A particle in a wavy disc with the harmonics 3, 4 and 6

A hard wall follows (0.6ρ cos t, ρ sin t), with ρ = 1 + 0.1 cos 3t − 0.05 cos 4t − 0.02 cos 6t. Bound the lowest eigenvalue λ of the continuum −∇² inside.

Bounds, including those on the sums u and v, are rounded outwards (lower ones down, upper ones up). Percentages come from the printed bounds.

The area is 0.60387π, so Faber–Krahn gives λ ≥ 9.576. In polar coordinates, these two sums solve −∇²ψ = k²ψ exactly, for k = 3.29 and 3.42:

u = J₀(3.29r) + 0.15 J₁(3.29r) cos θ − 0.82 J₂(3.29r) cos 2θ + 0.42 J₃(3.29r) cos 3θ − J₄(3.29r) cos 4θ − 0.27 J₅(3.29r) cos 5θ − 5.3 J₆(3.29r) cos 6θ
v = J₀(3.42r) + 0.21 J₁(3.42r) cos θ − 0.81 J₂(3.42r) cos 2θ + 0.43 J₃(3.42r) cos 3θ − 0.83 J₄(3.42r) cos 4θ − 0.23 J₅(3.42r) cos 5θ − 4.9 J₆(3.42r) cos 6θ

Along the part of the wall that symmetry doesn't repeat, with each term rounded to three decimals and left out if that gives zero:

t | r, θ | u on the wall | v on the wall
0° | 0.618, 0.0° | 0.205 + 0.086 − 0.295 + 0.056 − 0.036 − 0.002 − 0.007 = 0.007 | 0.159 + 0.119 − 0.306 + 0.063 − 0.034 − 0.002 − 0.008 = −0.009
15° | 0.664, 24.1° | 0.119 + 0.076 − 0.214 + 0.020 + 0.005 + 0.001 + 0.009 = 0.016 | 0.072 + 0.105 − 0.221 + 0.023 + 0.005 + 0.001 + 0.010 = −0.005
30° | 0.754, 43.9° | −0.038 + 0.054 − 0.014 − 0.059 + 0.072 + 0.004 + 0.002 = 0.021 | −0.086 + 0.072 − 0.014 − 0.066 + 0.068 + 0.004 + 0.003 = −0.019
45° | 0.808, 59.0° | −0.123 + 0.035 + 0.180 − 0.103 + 0.050 − 0.003 − 0.031 = 0.005 | −0.169 + 0.046 + 0.181 − 0.114 + 0.047 − 0.003 − 0.036 = −0.048
60° | 0.829, 70.9° | −0.155 + 0.021 + 0.304 − 0.092 − 0.023 − 0.008 − 0.015 = 0.032 | −0.200 + 0.027 + 0.306 − 0.101 − 0.022 − 0.008 − 0.017 = −0.015
75° | 0.885, 80.9° | −0.228 + 0.009 + 0.377 − 0.057 − 0.097 − 0.007 + 0.030 = 0.027 | −0.269 + 0.011 + 0.374 − 0.062 − 0.090 − 0.007 + 0.034 = −0.009
90° | 0.970, 90.0° | −0.318 + 0.397 − 0.158 + 0.084 = 0.005 | −0.348 + 0.386 − 0.147 + 0.095 = −0.014
105° | 1.023, 99.1° | −0.358 − 0.005 + 0.368 + 0.071 − 0.148 + 0.013 + 0.064 = 0.005 | −0.380 − 0.005 + 0.353 + 0.077 − 0.136 + 0.013 + 0.072 = −0.006
120° | 1.013, 109.1° | −0.351 − 0.010 + 0.306 + 0.129 − 0.042 + 0.018 − 0.044 = 0.006 | −0.375 − 0.010 + 0.295 + 0.138 − 0.039 + 0.018 − 0.049 = −0.022
135° | 0.924, 121.0° | −0.273 − 0.025 + 0.188 + 0.133 + 0.077 + 0.005 − 0.065 = 0.040 | −0.310 − 0.030 + 0.185 + 0.145 + 0.071 + 0.005 − 0.073 = −0.007
150° | 0.754, 136.1° | −0.038 − 0.054 − 0.014 + 0.059 + 0.072 − 0.004 + 0.002 = 0.023 | −0.086 − 0.072 − 0.014 + 0.066 + 0.068 − 0.004 + 0.003 = −0.039
165° | 0.574, 155.9° | 0.289 − 0.080 − 0.179 − 0.014 + 0.003 − 0.001 + 0.004 = 0.022 | 0.245 − 0.111 − 0.186 − 0.016 + 0.003 − 0.001 + 0.004 = −0.062
180° | 0.498, 180.0° | 0.433 − 0.086 − 0.219 − 0.032 − 0.016 + 0.001 − 0.002 = 0.079 | 0.396 − 0.121 − 0.229 − 0.037 − 0.016 + 0.001 − 0.002 = −0.008

A fine grid with a bound on the second derivative proves u ≥ 0.0036 and v ≤ −0.0039 on the whole wall. As v(0) = 1, a nodal domain of v lies inside, so λ ≤ 3.42² = 11.6964. If u were negative somewhere inside, that nodal domain would have the level 3.29², and so by Faber–Krahn an area of at least 0.5342π. For r ≤ 0.3, |Jₘ(x)| ≤ (x/2)ᵐ/m! gives u ≥ J₀(0.987) − 0.185 > 0. The remaining area 0.51387π is too small. So u is positive, and by Barta λ ≥ 3.29² = 10.8241. Linear programs for the coefficients, which must leave a margin for the gaps in the grid, give:

highest order | lower | upper | gap/upper | time
0 | 5.48 | none found | – | 0.2 s
1 | 6.0 | 18.4 | 67% | 0.3 s
2 | 9.3 | 13.1 | 29% | 0.4 s
4 | 10.5 | 12.0 | 13% | 0.5 s
7 | 10.99 | 11.51 | 4.5% | 0.8 s
11 | 11.12 | 11.38 | 2.3% | 1.1 s
17 | 11.19 | 11.31 | 1.1% | 1.7 s

The best lower bound, 11.19, beats Faber–Krahn by 17%.